BHe⁶⁺ at a bond length of 1: a lower bound from the local energy, built term by term

An electron moves around two fixed nuclei on the z axis: A, of charge 5, at z = −0.5, and B, of charge 2, at z = 0.5. The boron nucleus is A, not B. The electron's distances are a from A and b from B. E is the ground-state energy. In atomic units, without the constant Coulomb energy between A and B,
  H = −∇²/2 + V, with V = −5/a − 2/b.
A large variational calculation gives E ≈ −14.5183 (computed), and the continuum starts at 0. The task is to prove a lower bound without a basis set.

The configurations are |a − b| ≤ 1 ≤ a + b. Let c = (a² + b² − 1)/(2ab), the cosine of the angle between the directions to A and B. The lowest state is unique and has no nodes, so it is a function of a and b. With Δ = ∇²,
  |∇a|² = 1, |∇b|² = 1, ∇a·∇b = c, Δa = 2/a, Δb = 2/b.

The local energy of φ = exp(−S) is
  W = Hφ/φ = V + ΔS/2 − |∇S|²/2.
For any state ψ of this form, integration by parts gives ⟨ψ|H − W|ψ⟩ = ∫|∇ψ − ψ∇φ/φ|²/2 ≥ 0, so E ≥ inf W (Barta's inequality). Here S must be finite inside the region. It may have cusps, but no kink across a surface, which would add a delta function to W. W is concave in the coefficients of S, so optimizing them is a convex problem with one constraint for each configuration, and only a few constraints are active. Adding a multiple of f to S changes W at the rate Δf/2 − ∇S·∇f. It can raise the best bound by at most its coefficient times the sum of these rates, weighted by the active constraints' Lagrange multipliers. Limits are for ε → 0⁺. Where W diverges, the constraint is that its leading coefficient is not negative, and the rates are those of that coefficient. The rates use the printed coefficients. Multipliers and optimized values are only computed. The multipliers add up to 1, apart from those where W diverges, and negligible ones are left out. “Proved” means that W ≥ the bound, with its denominators cleared, was verified rigorously for all configurations by Bernstein subdivision. Proved bounds are rounded down, and the gaps and their percentages come from the bounds and E as printed.

Start with S = αa + βb, for which
  W = (α − 5)/a + (β − 2)/b − α²/2 − β²/2 − αβc.
With β = 2 and α = 5, E ≥ −24.5 is proved, which leaves a gap of 10 to the computed E.
At the optimum, the active constraints are:
  (1) a = 0.5, b = 1.5 (on the axis, on the side of A): W = −α²/2 − αβ − β²/2 + 2α + 2β/3 − 34/3, multiplier 1
  (2) a = 1 + ε, b = ε (at B): εW → β − 2, multiplier 6.3
  (3) a = ε, b = 1 + ε (at A): εW → α − 5, multiplier 5
Constraint (1) lies on a = b − 1, where
  W = (β − 2)/b − (α + β)²/2 + (α − 5)/(b − 1).

Each new term comes from a scan of simple ones, with constants sized from the variational wave function. Every candidate in turn is added, with all the coefficients roughly optimized, and one is picked by how much of the gap it closes, with a penalty for a long Δf. The other candidates shown are sampled afterwards, favouring those that gain, but leaving out any that beat it or nearly tie. Pairs of the candidates shown are tried too, though some may be skipped. A pair is kept only if it looks clearly better than those tried that include the term picked and have no tiny coefficient. The search also tries dropping a term that it added earlier, or changing any constant in it. These tries are reported only when they are adopted.

Round 1. About 25 candidates are tried for a term γf, including these:
  f = (a − b)⁴, Δf = 8(a − b)³/a − 8(a − b)³/b + 24(1 − c)(a − b)².
  f = ab/(1 + a + b), Δf = −(1 − 3a² + 2ab − 3b² − 2a³ − 2b³)/(ab(1 + a + b)²).
  f = (a − b)²/(2 + (a − b)²), Δf = 4(2 − 9a² + 18ab − 9b² + a⁴ − 4a³b + 6a²b² − 4ab³ + b⁴)/(ab(2 + a² − 2ab + b²)³).
  f = b²/(3 + b), Δf = 6/(3 + b) − 6b/(3 + b)² + 2b²/(3 + b)³.
  f = ln(3 + b²), Δf = 6/(3 + b²) − 4b²/(3 + b²)².
  f = ln(0.3 + a²), Δf = 6/(0.3 + a²) − 4a²/(0.3 + a²)².
With all the coefficients optimized again:
  f | rates at (1), (2), (3) | weighted sum | best γ | bound
  (a − b)⁴ | −5.3, −4, −4 | −51 | −0.25 | −16.2
  ab/(1 + a + b) | −2.6, 0.5, 0.5 | 3.1 | 4.0 | −15.7
  (a − b)²/(2 + (a − b)²) | −0.59, −0.44, −0.44 | −5.6 | −2.0 | −15.1
  b²/(3 + b) | −3.4, 0, 0 | −3.4 | no gain (meaning under about 1% of what is left to gain)
  ln(3 + b²) | −3.6, 0, 0 | −3.6 | no gain
  ln(0.3 + a²) | −8.9, 0, 0 | −8.9 | no gain
Keep (a − b)²/(2 + (a − b)²), so that S = αa + βb + γ(a − b)²/(2 + (a − b)²).
With γ = −2.04, β = 1.12 and α = 4.11, E ≥ −15.14 is proved, which leaves a gap of 0.62.
At the optimum, the active constraints are:
  (1) a = 0.38, b = 0.83 (on the side of A): multiplier 0.63
  (2) a = 0.105, b = 1.105 (on the axis, on the side of A): multiplier 0.34
  (3) a = 1.1, b = 0.1 (on the axis, on the side of B): multiplier 0.03
Constraint (3) lies on a = 1 + b, where
  W = (9β − 4γ − 18)/(9b) − (α + β)²/2 + (9α + 4γ − 45)/(9(1 + b)).

Round 2. About 25 candidates are tried for a term δf, including these:
  f = (a − b)⁵, Δf = 10(a − b)⁴/a − 10(a − b)⁴/b + 40(1 − c)(a − b)³.
  f = ln(0.3 + b²), Δf = 6/(0.3 + b²) − 4b²/(0.3 + b²)².
  f = ln(0.3 + b), Δf = 2/(b(0.3 + b)) − 1/(0.3 + b)².
  f = (a − b)⁴.
  f = ln(1 + a² + b²), Δf = 4(4 + a² + b²)/(1 + a² + b²)².
With all the coefficients optimized again:
  f | rates at (1), (2), (3) | weighted sum | best δ | bound
  (a − b)⁵ | −3.2, 43, −45 | 11 | 0.034 | −14.80
  ln(0.3 + b²) | 3.17, −6.68, 6.10 | −0.091 | no gain
  ln(0.3 + b) | 1.49, −3.33, 8.8 | 0.071 | no gain
  (a − b)⁴ | 4.6, −34, −36 | −9.7 | −0.044 | −14.76
  ln(1 + a² + b²) | 1.73, −3.57, −3.54 | −0.23 | −0.13 | −15.10
Keep (a − b)⁴, so that S = αa + βb + γ(a − b)²/(2 + (a − b)²) + δ(a − b)⁴.
With δ = −0.044, γ = −1.74, β = 1.07 and α = 4.07, E ≥ −14.78 is proved, which leaves a gap of 0.26.
At the optimum, the active constraints are:
  (1) a = 0.289, b = 0.925 (on the side of A): multiplier 0.6
  (2) a = 0.135, b = 1.078 (on the side of A): multiplier 0.39
  (3) a = 1.1, b = 0.1 (on the axis, on the side of B): multiplier 0.01

Round 3. About 25 candidates are tried for a term ηf, including these:
  f = b²/(3 + b).
  f = ab/(5 + a + b), Δf = 2a/(b(5 + a + b)) + 2b/(a(5 + a + b)) + 2c/(5 + a + b) − 2a(2 + c)/(5 + a + b)² − 2b(2 + c)/(5 + a + b)² + 4ab(1 + c)/(5 + a + b)³.
  f = (a − b)²/(0.2 + (a − b)²), Δf = 10(1 − 18a² + 36ab − 18b² + 5a⁴ − 20a³b + 30a²b² − 20ab³ + 5b⁴)/(ab(1 + 5a² − 10ab + 5b²)³).
  f = b²/(1 + b), Δf = 6/(1 + b) − 6b/(1 + b)² + 2b²/(1 + b)³.
With all the coefficients optimized again:
  f | rates at (1), (2), (3) | weighted sum | best η | bound
  b²/(3 + b) | 0.72, −0.93, 0.61 | 0.075 | 0.32 | −14.753
  ab/(5 + a + b) | −0.19, 0.40, 0.89 | 0.051 | 0.83 | −14.721
  (a − b)²/(0.2 + (a − b)²) | −0.12, −1.8, −2.5 | −0.80 | −0.095 | −14.696
  b²/(1 + b) | 1.15, −1.66, 1.59 | 0.059 | no gain
Keep (a − b)²/(0.2 + (a − b)²), so that S = αa + βb + γ(a − b)²/(2 + (a − b)²) + δ(a − b)⁴ + η(a − b)²/(0.2 + (a − b)²).
With η = −0.095, δ = −0.047, γ = −1.7, β = 1.08 and α = 4.056, E ≥ −14.701 is proved, which leaves a gap of 0.18.
At the optimum, the active constraints are:
  (1) a = 0.151, b = 1.063 (on the side of A): multiplier 0.541
  (2) a = 0.33, b = 0.89 (on the side of A): multiplier 0.38
  (3) a = 0.52, b = 0.7 (on the side of A): multiplier 0.07
  (4) a = 1.1, b = 0.1 (on the axis, on the side of B): multiplier 0.009

Round 4. About 20 candidates are tried for a term ζf, including these:
  f = ln(3 + a² + b²), Δf = 4(10 + a² + b²)/(3 + a² + b²)².
  f = ab/(5 + a + b).
  f = a²/(1 + a), Δf = 6/(1 + a) − 6a/(1 + a)² + 2a²/(1 + a)³.
  f = ln(a² + b²), Δf = 4(1 + a² + b²)/(a² + b²)².
  f = ln(0.3 + a²).
With all the coefficients optimized again:
  f | rates at (1), (2), (3), (4) | weighted sum | best ζ | bound
  ln(3 + a² + b²) | −0.36, 0.87, 0.65, −1.7 | 0.17 | 0.28 | −14.656
  ab/(5 + a + b) | 0.26, −0.22, −0.15, 0.89 | 0.055 | 0.85 | −14.646
  a²/(1 + a) | 1.0, −0.36, −1.0, −3.2 | 0.31 | 0.091 | −14.676
  ln(a² + b²) | −2.7, 2.3, 1.8, −7.1 | −0.52 | −0.016 | −14.692
  ln(0.3 + a²) | 4.1, −1.8, −4.2, −6.6 | 1.2 | 0.023 | −14.677
Keep ab/(5 + a + b), so that S = αa + βb + γ(a − b)²/(2 + (a − b)²) + δ(a − b)⁴ + η(a − b)²/(0.2 + (a − b)²) + ζab/(5 + a + b).
With ζ = 0.84, η = −0.097, δ = −0.04, γ = −1.57, β = 0.985 and α = 3.992, E ≥ −14.65 is proved, which leaves a gap of 0.13.

So far, S = 3.992a + 0.985b − 1.57(a − b)²/(2 + (a − b)²) − 0.04(a − b)⁴ − 0.097(a − b)²/(0.2 + (a − b)²) + 0.84ab/(5 + a + b)
gives E ≥ −14.65. The gap is 1.3% of the first one, and 0.91% of the binding energy. Optimized, all the terms give −14.646, and leaving out one that was added earlier would give:
  without (a − b)²/(2 + (a − b)²): −15.72
  without (a − b)⁴: −15.00
  without (a − b)²/(0.2 + (a − b)²): −14.72

The search went further. Those steps are left out, as each gained little or was not proved, but they did lead to a better bound. The best one proved is E ≥ −14.628, which leaves a gap of 0.11, and comes from
  S = 3.96a + 0.956b − 1.62(a − b)²/(2 + (a − b)²) − 0.042(a − b)⁴ − 0.095(a − b)²/(0.2 + (a − b)²) + 0.8ab/(5 + a + b) + 0.12 ln(3 + a² + b²).